Spin conditions in density-matrix bounds: 1,2,3-trioxolane (C₂H₄O₃) with C1–H2 and C2–H3 at 1.9 Å, (6e, 6o)

The model geometry is Cs, with these bond lengths in Å: C1–C2 1.56; C1–O3, C2–O1 1.41; O1–O2, O2–O3 1.41; C1–H1, C2–H4 1.10; C1–H2, C2–H3 1.09. Angles: O3–C1–C2 103°, O2–O3–C1 105°, H1–C1–C2 111°, H2–C1–C2 114°. Dihedrals: H1–C1–C2–O1 −119°, H2–C1–C2–O1 115°, O3–C1–C2–O1 0°, O2–O3–C1–C2 about −27°. From there C1–H2 and C2–H3 are set to 1.9 Å, the pieces moving rigidly. H is the Coulomb Hamiltonian of 6 electrons in the 6 natural orbitals of a CASSCF/6-31G solution, averaged equally over ³A″ and ¹A′, with 17 inner orbitals (10 a′, 7 a″) kept full. This finite model is defined by its integrals in double precision, and its lower bounds say nothing about the continuum.

Orbitals (Cs labels; main atomic weights):
1 (a′): σ(C1–C2); C 2p 75%, C 2s 20%
2 (a′): σ(C1–H2, C2–H3); C 2p 54%, H2/H3 1s 37%
3 (a″): σ(C1–H2, C2–H3); H2/H3 1s 59%, C 2p 32%
4 (a′): σ*(C1–H2, C2–H3); H2/H3 1s 63%, C 2p 29%
5 (a″): σ*(C1–H2, C2–H3); C 2p 45%, H2/H3 1s 40%
6 (a″): σ*(C1–C2); C 2p 71%, C 2s 25%

The determinant Φ with occupations |221100⟩ and unpaired spins up lies at −301.8984 hartree. E is H's lowest triplet eigenvalue, in millihartree (mEh) from there, and −E will be called the correlation energy. How much does each way of imposing the spin tighten the lower bound, and can the bounds order the triplet and the singlet of this H?

Energy bounds are rounded outwards (lower ones down, upper ones up), unless marked ≈. The gaps and percentages that follow come from the printed numbers.

⟨H⟩ is linear in the one- and two-electron density matrices (the moments), so its minimum under conditions that every state obeys is a lower bound, here certified in interval arithmetic. The minimizing moments are called the optimum. With annihilators a, occupations n = a†a and their total N, ⟨B†B⟩ ≥ 0 for any linear combination B of monomials aa (D), a†a† (Q) or a†a (G). For aaa (T1) or a†aa (T2), the three-electron terms cancel in ⟨B†B + BB†⟩ ≥ 0. T2′ is ⟨B†B + CC†⟩ ≥ 0, where C is of type a†aa and B adds single annihilators to it.

Full CI (99 ³A″ functions) gives a state Ψ with the leading weights |221100⟩ 0.697, |212010⟩ 0.193, |210210⟩ 0.046, |201120⟩ 0.029, |220110⟩ 0.0068, |211200⟩ 0.0066 and occupations 1.972, 1.682, 1.145, 0.854, 0.319, 0.028. Ψ proves E ≤ −147.240 and is numerically exact, so a lower bound's gap to that is its own slack. The lowest singlet (¹A′, led by |222000⟩ 0.800, |211110⟩ 0.083) is at most −235.093, the lowest quintet (⁵A′, led by |211110⟩ 0.982, |011112⟩ 0.0093) is at most −14.0 and the lowest septet (⁷A″, led by |111111⟩ 1.00) is at most 577.4.

With only ⟨X(N − 6)⟩ = 0, for X = 1 or a†a, every spin is admitted, so the singlet caps the bound at −235.093. ⟨X(S_z − 1)⟩ = 0 admits every S ≥ 1. ⟨S²⟩ = 2 on spin-averaged moments admits mixtures, such as 2/3 singlet and 1/3 quintet (2/3×0 + 1/3×6 = 2). Those trial states give 2/3×(−235.093) + 1/3×(−14.0) ≈ −161.4, which is below E and caps that bound. One can also fix ⟨S²⟩ together with any S_z of the triplet. In the top component, S_z = 1, which is Ψ's and has 4 ↑ and 2 ↓ electrons, ⟨S₋S₊⟩ = 2 − 1×2 = 0, so ⟨XS₊⟩ = 0 as well.

Lower bounds on E, with gaps over the correlation energy:
imposed | moments | DQG | DQG+T1 | DQG+T1+T2′ | seconds | ⟨S²⟩ at DQG
no spin | 201 | −242.1 (64%) | −237.3 (61%) | −235.4 (60%) | 0.2/0.3/1.2 | 0.01
S², averaged | 201 | −178.8 (21%) | −164.59 (12%) | −162.87 (11%) | 0.2/0.3/1.1 | 2.00
S_z = 1 alone | 498 | −152.24 (3.4%) | −148.121 (0.60%) | −147.411 (0.12%) | 0.6/1.0/5.1 | 2.00
S², S_z = 0 | 498 | −178.8 (21%) | −164.50 (12%) | −162.85 (11%) | 0.6/0.9/4.4 | 2.00
S², S_z = 1, S₊ | 498 | −152.24 (3.4%) | −148.111 (0.59%) | −147.402 (0.11%) | 0.6/1.0/5.6 | 2.00

The top component closes 84% of the averaged DQG gap. In a true triplet, the projection theorem gives that component's n↑, n↓ = n/2 ± 1/2 ⟨s·S⟩ for an orbital with occupation n and spin s. At the DQG optima (uncertified):
orbital | n↑, n↓ in Ψ | top component | averaged n | averaged ⟨s·S⟩ | implied n↑, n↓
1 | 0.987, 0.985 | 0.984, 0.982 | 1.958 | 0.031 | 0.995, 0.964
2 | 0.967, 0.715 | 0.967, 0.713 | 1.578 | 0.479 | 1.029, 0.550
3 | 0.946, 0.199 | 0.945, 0.201 | 1.550 | 0.491 | 1.021, 0.530
4 | 0.801, 0.054 | 0.800, 0.055 | 0.450 | 0.497 | 0.474, −0.024
5 | 0.286, 0.033 | 0.288, 0.033 | 0.425 | 0.476 | 0.451, −0.026
6 | 0.014, 0.013 | 0.017, 0.016 | 0.039 | 0.026 | 0.033, 0.007
No triplet has n₂↑ = 1.029, n₃↑ = 1.021, n₄↓ = −0.024 or n₅↓ = −0.026.

Even in the top component, the DQG optimum violates T1, for example on orbitals 1 [σ(C1–C2)], 2 [σ(C1–H2, C2–H3)], 5 [σ*(C1–H2, C2–H3)] and 6 [σ*(C1–C2)]. Take B₁ = a₅↓a₁↓a₁↑ and B₂ = a₆↓a₂↑a₁↓ (braces are anticommutators).
rounded mean of | Ψ | DQG
{B₁†, B₁} = n₁↑n₁↓n₅↓ + (1−n₁↑)(1−n₁↓)(1−n₅↓) = 1 − n₁↑ − n₁↓ − n₅↓ + n₁↑n₁↓ + n₁↑n₅↓ + n₁↓n₅↓ | 0.0389 | 0.0382
{B₂†, B₂} = n₁↓n₂↑n₆↓ + (1−n₁↓)(1−n₂↑)(1−n₆↓) | 0.0016 | 0.0005
{B₁†, B₂} = −[n₁↓ + (1−n₁↓)]a†₁↑a†₅↓a₆↓a₂↑ = −a†₁↑a†₅↓a₆↓a₂↑ | 0.0060 | 0.0086
In the last column the cross term's size exceeds the Cauchy–Schwarz limit √(0.0382×0.0005) = 0.0044. For B = B₁ − 3B₂, ⟨B†B + BB†⟩ = 0.0382 + 9×0.0005 − 6×0.0086 = −0.0089, against 0.0173 in Ψ. Alone, this 2×2 block gives E ≥ −152.20, closing 0.8% of the gap.

There too, the DQG optimum violates T2, for example on orbitals 1 [σ(C1–C2)], 2 [σ(C1–H2, C2–H3)], 5 [σ*(C1–H2, C2–H3)] and 6 [σ*(C1–C2)]. Take B₁ = a†₅↑a₆↑a₁↑ and B₂ = a†₆↓a₆↑a₂↓.
rounded mean of | Ψ | DQG
{B₁†, B₁} = n₁↑(1−n₅↑)n₆↑ + (1−n₁↑)n₅↑(1−n₆↑) = n₅↑ − n₁↑n₅↑ + n₁↑n₆↑ − n₅↑n₆↑ | 0.0032 | 0.0014
{B₂†, B₂} = n₂↓n₆↑(1−n₆↓) + (1−n₂↓)(1−n₆↑)n₆↓ | 0.0036 | −0.0003
{B₁†, B₂} = −[n₆↑ + (1−n₆↑)]a†₁↑a†₆↓a₅↑a₂↓ = −a†₁↑a†₆↓a₅↑a₂↓ | −0.0004 | −0.0024
The last column's −0.0003 for B₂ is already impossible, and the cross term makes it worse. For B = B₁ + B₂, ⟨B†B + BB†⟩ = 0.0014 − 0.0003 − 2×0.0024 = −0.0037, against 0.0060 in Ψ. Alone, this 2×2 block gives E ≥ −152.19, closing 1.0% of the gap.

With averaged moments, the DQG optimum violates T1, for example on orbitals 2, 3 [σ(C1–H2, C2–H3)] and 5 [σ*(C1–H2, C2–H3)]. Take B₁ = a₅↑a₂↓a₂↑ and B₂ = a₅↑a₃↓a₃↑.
rounded mean of | averaged Ψ | DQG
{B₁†, B₁} = n₂↑n₂↓n₅↑ + (1−n₂↑)(1−n₂↓)(1−n₅↑) = 1 − n₂↑ − n₂↓ − n₅↑ + n₂↑n₂↓ + n₂↑n₅↑ + n₂↓n₅↑ | 0.006 | 0.001
{B₂†, B₂} = n₃↑n₃↓n₅↑ + (1−n₃↑)(1−n₃↓)(1−n₅↑) | 0.125 | −0.001
{B₁†, B₂} = [n₅↑ + (1−n₅↑)]a†₂↑a†₂↓a₃↓a₃↑ = a†₂↑a†₂↓a₃↓a₃↑ | −0.003 | 0.037
The last column's −0.001 for B₂ is already impossible, and the cross term makes it worse. For B = B₁ − B₂, ⟨B†B + BB†⟩ = 0.001 − 0.001 − 2×0.037 = −0.074, against 0.137 in the averaged Ψ.

The singlet is bounded with averaged moments and ⟨S²⟩ = 0. With the top component's bounds and the two trial energies, that encloses its height above the triplet.
conditions | singlet ≥ | at least | at most
DQG | −241.82 | −241.82 − (−147.240) = −94.580 | −235.093 − (−152.24) = −82.853
DQG+T1 | −236.865 | −236.865 − (−147.240) = −89.625 | −235.093 − (−148.111) = −86.982
DQG+T1+T2′ | −235.365 | −235.365 − (−147.240) = −88.125 | −235.093 − (−147.402) = −87.691
DQG proves that the singlet is the lower of the two in these orbitals, and the last rung pins the splitting to a width of 0.434, or 0.49% of the trial energies' difference.